The lowest energy per electron in the attractive Hubbard model on a chain with four-rings and three sites per cell

Spin-½ electrons move on an infinite one-dimensional lattice with sites A, B and C in each cell. Each cell's bonds, with the far end's cell offset in brackets, are of four types:
  α: A–C
  β: B–C
  γ: A–B(1), B–A(1)
  δ: B–B(1)
Coordination numbers are 3 for A, 5 for B, and 2 for C.

  H = −Σ_bonds t T_ij + Σ_sites U d_i,

with T_ij = Σ_σ (c†_iσ c_jσ + h.c.), n_i = n_i↑ + n_i↓ and d_i = n_i↑ n_i↓. Here t = 1 and U = −3. What is the least x = x_c for which H + xN ≥ 0 at every electron number N? Then −x_c is the infimum of the energy per electron.

Bounds are rounded outwards (lower ones down, upper ones up), and Lanczos's values of Δ up. Percentages come from the printed bounds.

A lower bound on x_c. A pair of energy Δ shows that x_c ≥ −Δ/2. At wave number k the one-electron levels solve ε³ + (2 cos k)ε² − (4 + 2 cos 2k)ε + 2 cos k = 0. Apply 2 c†_A↑ c†_A↓ + 4 c†_B↑ c†_B↓ + c†_C↑ c†_C↓, summed over the cells R with phase exp(ikR) at k = 0, to the empty lattice. Lanczos's recursion from this state has the diagonal elements −3, 0, −114/40211, ≈−0.0023294, ≈0.00098825 and squared couplings 340/21, 40211/1785, ≈13.015, ≈11.762. Numbers marked ≈ are rounded from exact fractions, which the later steps use. Two vectors give Δ = −1.5 − √(2.25 + 340/21) ≤ −5.7942, and further ones −7.1095, −7.5030 and −7.6197.
A larger basis has every configuration, up to translation, that H reaches in a few steps from a pair within one site. With 159 of them, the lowest Δ is about −7.740 at k = 0, −7.557 at π/6, −7.036 at π/3, −6.266 at π/2, −5.463 at 2π/3, −5.602 at 5π/6 and −5.695 at π. At k = 0 the proved bounds are:
steps | configurations | x_c is at least
1 | 13 | 2.8988
2 | 31 | 3.5591
3 | 51 | 3.7697
4 | 69 | 3.8254
6 | 105 | 3.8601
9 | 159 | 3.8699
12 | 213 | 3.8714
One electron at k = 0 has energy at most −3.7448, so x_c ≥ 3.7448, which is no better.

An upper bound. Spread the terms of one cell of H + xN over equivalent places in a cluster operator h, or in several (I, II, …). The whole is then a positive sum of symmetric copies of these, so if the empty state is lowest in each, it is an exact ground state. The table has the least x for which this was proved, with each type of term's total shared equally and with the shares optimized. In equal sharing, each of several clusters counts once for every symmetric copy that it has per cell. Sites are named by position, so B1 is site B of cell 1.
row | sites | bonds | equal weights | optimized | excess over 3.8714 | seconds
(a) | A0 C0; B0 C0; B0 B1; A0 B1 | 1α; 1β; 1δ; 1γ | 5.806 | 4.462 | 15% | 0.1
(b) | A0 B0 C0; A0 B0 B1 | 1α 1β; 1γ 1δ | 5.298 | 4.318 | 12% | 0.2
(c) | A0 B0 C0 B1 | 1α 1β 1γ 1δ | 4.428 | 4.286 | 11% | <0.1
(d) | B0 A1 B1 C1 B2 | 1α 1β 2γ 2δ | 4.191 | 4.161 | 7.5% | 0.1
(e) | A0 B0 C0 A1 B1 C1 | 2α 2β 2γ 1δ | 4.212 | 4.212 | 8.8% | 0.1
(f) | A0 B0 A1 B1 C1 B2 | 1α 1β 3γ 2δ | 4.442 | 4.125 | 6.6% | 0.3
(g) | A0 B0 C0 A1 B1 C1 B2 | 2α 2β 3γ 2δ | 4.265 | 4.112 | 6.2% | 1
(h) | A0 B0 A1 B1 C1 A2 B2 | 1α 1β 4γ 2δ | 4.593 | 4.096 | 5.8% | 0.6

Row (a), with sites numbered from 1 as listed, has bonds α 12 in I, β 12 in II, δ 12 in III and γ 12 in IV. At x = 4.47, take
  h on I = −T_12 + 0.132 d_1 − 0.881 d_2 + 0.566 n_1 + 1.78 n_2.
  h on II = −T_12 + 0.074 d_1 − 2.119 d_2 + 0.374 n_1 + 2.69 n_2.
  h on III = −T_12 − 3.514(d_1 + d_2)/2 + 3.066(n_1 + n_2)/2.
  h on IV = −2 T_12 − 3.132 d_1 + 0.44 d_2 + 3.904 n_1 + 1.03 n_2.
With 1, 2, … electrons the lowest levels are all positive: about 0.003, 0.007, 2.14, 3.94 on I; 0.002, 0.004, 2.57, 4.08 on II; 0.53, 0.003, 1.84, 2.62 on III; 0.004, 0.009, 4.02, 7.18 on IV. So x_c ≤ 4.47. The table's 4.462 has a separate certificate, not shown, with less rounded coefficients.

Row (b) has bonds α 13, β 23 in I and γ 13, δ 23 in II. At x = 4.32, take
  h on I = −T_13 − T_23 − 0.361 d_1 + 0.105 d_2 − 3 d_3 + 0.753 n_1 + 0.335 n_2 + 4.32 n_3.
  h on II = −2 T_13 − T_23 − 2.639 d_1 + 0.372 d_2 − 3.477 d_3 + 3.567 n_1 + 0.556 n_2 + 3.429 n_3.
The levels are all positive: about 0.0006, 0.001, 0.53, 0.96, 5.21, 7.56 on I; 0.10, 0.002, 1.20, 2.37, 6.63, 9.36 on II. So x_c ≤ 4.32. The table's 4.318 has a separate certificate.

Row (d) has bonds α 24, β 34, γ 12 25, δ 13 35. At x = 4.17, take
  h = −T_24 − T_34 − 2(T_12 + T_25)/2 − (T_13 + T_35)/2 − 3 d_2 − 1.67(d_1 + d_5)/2 − 1.33 d_3 − 3 d_4 + 4.17 n_2 + 2.488(n_1 + n_5)/2 + 1.682 n_3 + 4.17 n_4.
The levels are all positive: about 0.18, 0.008, 1.01, 1.58, 3.01, 3.79, 6.94, 8.78, 13.04, 16.02. So x_c ≤ 4.17. The table's 4.161 has a separate certificate.

Row (f) has bonds α 35, β 45, γ 14 23 36, δ 24 46. At x = 4.13, take
  h = −T_35 − T_45 − 0.336 T_14 − 1.664(T_23 + T_36)/2 − (T_24 + T_46)/2 − 0.165 d_1 − 2.835 d_3 − 1.431(d_2 + d_6)/2 − 1.569 d_4 − 3 d_5 + 0.447 n_1 + 3.683 n_3 + 2.183(n_2 + n_6)/2 + 1.947 n_4 + 4.13 n_5.
The levels are all positive: about 0.13, 0.004, 0.42, 0.71, 1.59, 2.08, 3.69, 4.63, 7.43, 9.07, 13.06, 15.78. So x_c ≤ 4.13. The table's 4.125 has a separate certificate.

Row (h) is best, and equal weights reach only 4.191. Result: 3.8714 ≤ x_c ≤ 4.096. So no larger complex can lie more than 0.2246 per electron below the best of the trial states. The upper bound comes from row (h), by a separate certificate that is not shown.